Density-matrix bounds for LiSH as the orbital space grows

The model geometry is Cs, with these bond lengths in Å: Li–S 2.14; S–H 1.35. Angle: H–S–Li 95°. H(M) is the Coulomb Hamiltonian of 8 electrons in the 4 highest filled orbitals of restricted Hartree–Fock/cc-pVDZ and the first M − 4 of their MP2 natural virtual orbitals, with 6 inner orbitals (5 a′, 1 a″) kept full. This finite model is defined by its integrals in double precision, and its lower bounds say nothing about the continuum.

Orbitals (Cs labels; main atomic weights; outer means beyond the valence shells):
1 (a′): mainly s; S 3s 77%, H 1s 18%
2 (a′): σ(S–H); S 3p 58%, H 1s 28%
3 (a′): S 3p
4 (a″): S 3pπ
5 (a′): σ*(S–H); H 1s 42%, S 3p 38%, non-valence 12%
6 (a″), 7 (a′): outer
8 (a′), 9 (a″): outer S d
10 (a′), 11 (a″): outer

E(M) is its lowest singlet eigenvalue, in millihartree (mEh) from the Hartree–Fock determinant Φ, at −405.6026 hartree. How tight are the lower bounds at M = 5, 6, 7, 8, 9, 10 and 11, and does a bound for one space hold in the next?

Energy bounds are rounded outwards (lower ones down, upper ones up), and the tabulated MP2, CCSD and CCSD(T) energies towards E. The gaps and percentages that follow come from the printed numbers, and are rounded up where marked ≤.

⟨H⟩ is linear in the one- and two-electron density matrices (the moments), so its minimum under conditions that every state obeys is a lower bound, here certified in interval arithmetic. The minimizing moments are called the optimum. With annihilators a, occupations n = a†a and their total N, ⟨B†B⟩ ≥ 0 for any linear combination B of monomials aa (D), a†a† (Q) or a†a (G). For aaa (T1) or a†aa (T2), the three-electron terms cancel in ⟨B†B + BB†⟩ ≥ 0. The moments are spin-invariant, and obey the sum rules ⟨X(N − 8)⟩ = ⟨XS_z⟩ = 0 for X = 1 or a†a.

The MP2 occupations of orbitals 5 to 11 are 0.025, 0.018, 0.017, 0.014, 0.013, 0.011, 0.011. Full CI gives the trial states Ψ, which are numerically exact.
M | determinants | totally symmetric singlet functions | distinct moments | E ≤
5 | C(5,4)² = 25 | 11 | 118 | −14.6802
6 | C(6,4)² = 225 | 57 | 204 | −26.2418
7 | C(7,4)² = 1,225 | 260 | 365 | −45.5885
8 | C(8,4)² = 4,900 | 924 | 616 | −63.363
9 | C(9,4)² = 15,876 | 2,688 | 918 | −83.60
10 | C(10,4)² = 44,100 | 7,028 | 1,391 | −96.41
11 | C(11,4)² = 108,900 | 16,430 | 1,969 | −113.5

Lower bounds, each with its gap over the correlation energy −E(M) and its seconds (– was not run):
M | DQ | DQG | DQG+T1 | DQG+T1+T2
5 | −14.6803 (≤ 0.00069%, 0.05) | −14.6803 (≤ 0.00069%, 0.09) | −14.6803 (≤ 0.00069%, 0.1) | −14.6803 (≤ 0.00069%, 0.4)
6 | −51.9 (98%, 0.09) | −27.474 (4.7%, 0.2) | −26.875 (2.4%, 0.3) | −26.2474 (0.021%, 1.1)
7 | −197.1 (332%, 0.2) | −52.20 (15%, 0.3) | −47.75 (4.7%, 0.6) | −45.6791 (0.20%, 3.2)
8 | −318 (402%, 0.5) | −79.44 (25%, 0.7) | −68.54 (8.2%, 1.6) | −63.616 (0.40%, 10)
9 | −482 (477%, 0.8) | −105.6 (26%, 1.3) | −91.68 (9.7%, 3.0) | –
10 | −584 (506%, 1.8) | −124.1 (29%, 3.0) | −109.26 (13%, 7.0) | –
11 | −722 (536%, 4.3) | −145.9 (29%, 6.0) | – | –
At M = 5 there are only two holes, for which Q is exact.

At M = 6 (moments are uncertified), the DQG optimum violates T1, for example on orbitals 2 [σ(S–H)], 3 [S 3p], 5 [σ*(S–H)] and 6 [outer]. Take B₁ = a₃↑a₂↓a₂↑, B₂ = a₅↓a₅↑a₃↑ and B₃ = a₆↓a₆↑a₃↑ (braces are anticommutators).
rounded mean of | Ψ | DQG
{B₁†, B₁} = n₂↑n₂↓n₃↑ + (1−n₂↑)(1−n₂↓)(1−n₃↑) = 1 − n₂↑ − n₂↓ − n₃↑ + n₂↑n₂↓ + n₂↑n₃↑ + n₂↓n₃↑ | 0.9854 | 0.9858
{B₂†, B₂} = n₃↑n₅↑n₅↓ + (1−n₃↑)(1−n₅↑)(1−n₅↓) | 0.0125 | 0.0104
{B₃†, B₃} = n₃↑n₆↑n₆↓ + (1−n₃↑)(1−n₆↑)(1−n₆↓) | 0.0050 | 0.0051
{B₁†, B₂} = [n₃↑ + (1−n₃↑)]a†₂↑a†₂↓a₅↓a₅↑ = a†₂↑a†₂↓a₅↓a₅↑ | −0.0970 | −0.0986
{B₁†, B₃} = [n₃↑ + (1−n₃↑)]a†₂↑a†₂↓a₆↓a₆↑ = a†₂↑a†₂↓a₆↓a₆↑ | −0.0054 | −0.0053
{B₂†, B₃} = [n₃↑ + (1−n₃↑)]a†₅↑a†₅↓a₆↓a₆↑ = a†₅↑a†₅↓a₆↓a₆↑ | 0.0033 | 0.0037
For B = B₁ + 9B₂ − 5B₃, the last column gives ⟨B†B + BB†⟩ = 0.9858 + 81×0.0104 + 25×0.0051 − 18×0.0986 + 10×0.0053 − 90×0.0037 = −0.0991, against 0.1339 in Ψ. Alone, this 3×3 block gives E ≥ −27.447, closing 2.2% of the gap.

At M = 6, the DQG optimum violates T2, for example on orbitals 2 [σ(S–H)], 5 [σ*(S–H)] and 6 [outer]. Take B₁ = a†₂↓a₆↑a₅↑, B₂ = a†₅↓a₆↑a₂↑ and B₃ = a†₆↓a₅↑a₂↑.
rounded mean of | Ψ | DQG
{B₁†, B₁} = (1−n₂↓)n₅↑n₆↑ + n₂↓(1−n₅↑)(1−n₆↑) = n₂↓ − n₂↓n₅↑ − n₂↓n₆↑ + n₅↑n₆↑ | 0.9790 | 0.9813
{B₂†, B₂} = n₂↑(1−n₅↓)n₆↑ + (1−n₂↑)n₅↓(1−n₆↑) | 0.0154 | 0.0129
{B₃†, B₃} = n₂↑n₅↑(1−n₆↓) + (1−n₂↑)(1−n₅↑)n₆↓ | 0.0021 | 0.0015
{B₁†, B₂} = −[n₆↑ + (1−n₆↑)]a†₅↑a†₅↓a₂↓a₂↑ = −a†₅↑a†₅↓a₂↓a₂↑ | 0.0970 | 0.0986
{B₁†, B₃} = [n₅↑ + (1−n₅↑)]a†₆↑a†₆↓a₂↓a₂↑ = a†₆↑a†₆↓a₂↓a₂↑ | −0.0054 | −0.0053
{B₂†, B₃} = −[n₂↑ + (1−n₂↑)]a†₆↑a†₆↓a₅↓a₅↑ = −a†₆↑a†₆↓a₅↓a₅↑ | −0.0033 | −0.0037
For B = B₁ − 8B₂ − 10B₃, the last column gives ⟨B†B + BB†⟩ = 0.9813 + 64×0.0129 + 100×0.0015 − 16×0.0986 + 20×0.0053 − 160×0.0037 = −0.1067, against 0.2026 in Ψ. Alone, this 3×3 block gives E ≥ −27.448, closing 2.1% of the gap.

At M = 7, the DQG optimum violates T1, for example on orbitals 3 [S 3p], 4 [S 3pπ], 5 [σ*(S–H)] and 6, 7 [outer]. Take B₁ = a₇↑a₅↑a₄↑ and B₂ = a₇↑a₆↑a₃↑.
rounded mean of | Ψ | DQG
{B₁†, B₁} = n₄↑n₅↑n₇↑ + (1−n₄↑)(1−n₅↑)(1−n₇↑) = 1 − n₄↑ − n₅↑ − n₇↑ + n₄↑n₅↑ + n₄↑n₇↑ + n₅↑n₇↑ | 0.0060 | 0.0071
{B₂†, B₂} = n₃↑n₆↑n₇↑ + (1−n₃↑)(1−n₆↑)(1−n₇↑) | 0.0018 | −0.0001
{B₁†, B₂} = [n₇↑ + (1−n₇↑)]a†₄↑a†₅↑a₆↑a₃↑ = a†₄↑a†₅↑a₆↑a₃↑ | 0.0029 | 0.0040
The last column's −0.0001 for B₂ is already impossible, and the cross term makes it worse. For B = B₁ − 2B₂, ⟨B†B + BB†⟩ = 0.0071 − 4×0.0001 − 4×0.0040 = −0.0093, against 0.0016 in Ψ. Alone, this 2×2 block gives E ≥ −51.84, closing 5.4% of the gap.

At M = 7, the DQG optimum violates T2, for example on orbitals 3 [S 3p], 4 [S 3pπ] and 6, 7 [outer]. Take B₁ = a†₄↓a₄↑a₃↑ and B₂ = a†₇↓a₆↑a₄↑.
rounded mean of | Ψ | DQG
{B₁†, B₁} = n₃↑n₄↑(1−n₄↓) + (1−n₃↑)(1−n₄↑)n₄↓ = n₄↓ + n₃↑n₄↑ − n₃↑n₄↓ − n₄↑n₄↓ | 0.0028 | 0.0022
{B₂†, B₂} = n₄↑n₆↑(1−n₇↓) + (1−n₄↑)(1−n₆↑)n₇↓ | 0.0029 | 0.0006
{B₁†, B₂} = −[n₄↑ + (1−n₄↑)]a†₃↑a†₇↓a₆↑a₄↓ = −a†₃↑a†₇↓a₆↑a₄↓ | 0.0017 | 0.0028
In the last column the cross term's size exceeds the Cauchy–Schwarz limit √(0.0022×0.0006) = 0.0011. For B = B₁ − B₂, ⟨B†B + BB†⟩ = 0.0022 + 0.0006 − 2×0.0028 = −0.0028, against 0.0023 in Ψ. Alone, this 2×2 block gives E ≥ −52.02, closing 2.7% of the gap.

The best bounds enclose the fall in E at each step. The last two columns name the first trial state that lies below the smaller space's lower bound.
step | at least | at most | undercuts DQG | undercuts DQ
5 → 6 | −14.6803 − (−26.2418) = 11.5615 | −14.6802 − (−26.2474) = 11.5672 | M = 6 | M = 6
6 → 7 | −26.2474 − (−45.5885) = 19.3411 | −26.2418 − (−45.6791) = 19.4373 | M = 7 | M = 8
7 → 8 | −45.6791 − (−63.363) = 17.6839 | −45.5885 − (−63.616) = 18.0275 | M = 8 | none here
8 → 9 | −63.616 − (−83.60) = 19.984 | −63.363 − (−91.68) = 28.317 | M = 9 | none here
9 → 10 | −91.68 − (−96.41) = 4.73 | −83.60 − (−109.26) = 25.66 | M = 11 | none here
10 → 11 | −109.26 − (−113.5) = 4.24 | −96.41 − (−145.9) = 49.49 | none here | none here
So a bound does not carry over: the best one for M = 5, 6, 7, 8, 9 or 10 is provably false in the next space.

Floating-point approximations, and the side of E(M) on which the bounds put them:
M | MP2 | CCSD | CCSD(T)
5 | −10.2 above | −14.6802 undecided | −14.6802 undecided
6 | −18.5 above | −26.175 above | −26.221 above
7 | −36.5 above | −45.27 above | −45.479 above
8 | −52.2 above | −62.74 above | −63.170 above
9 | −71.9 above | −82.65 above | −83.31 above
10 | −82.6 above | −95.22 above | −96.07 above
11 | −98.4 above | −112.1 above | −113.2 above
With all 27 virtual orbitals, MP2 gives −146.0.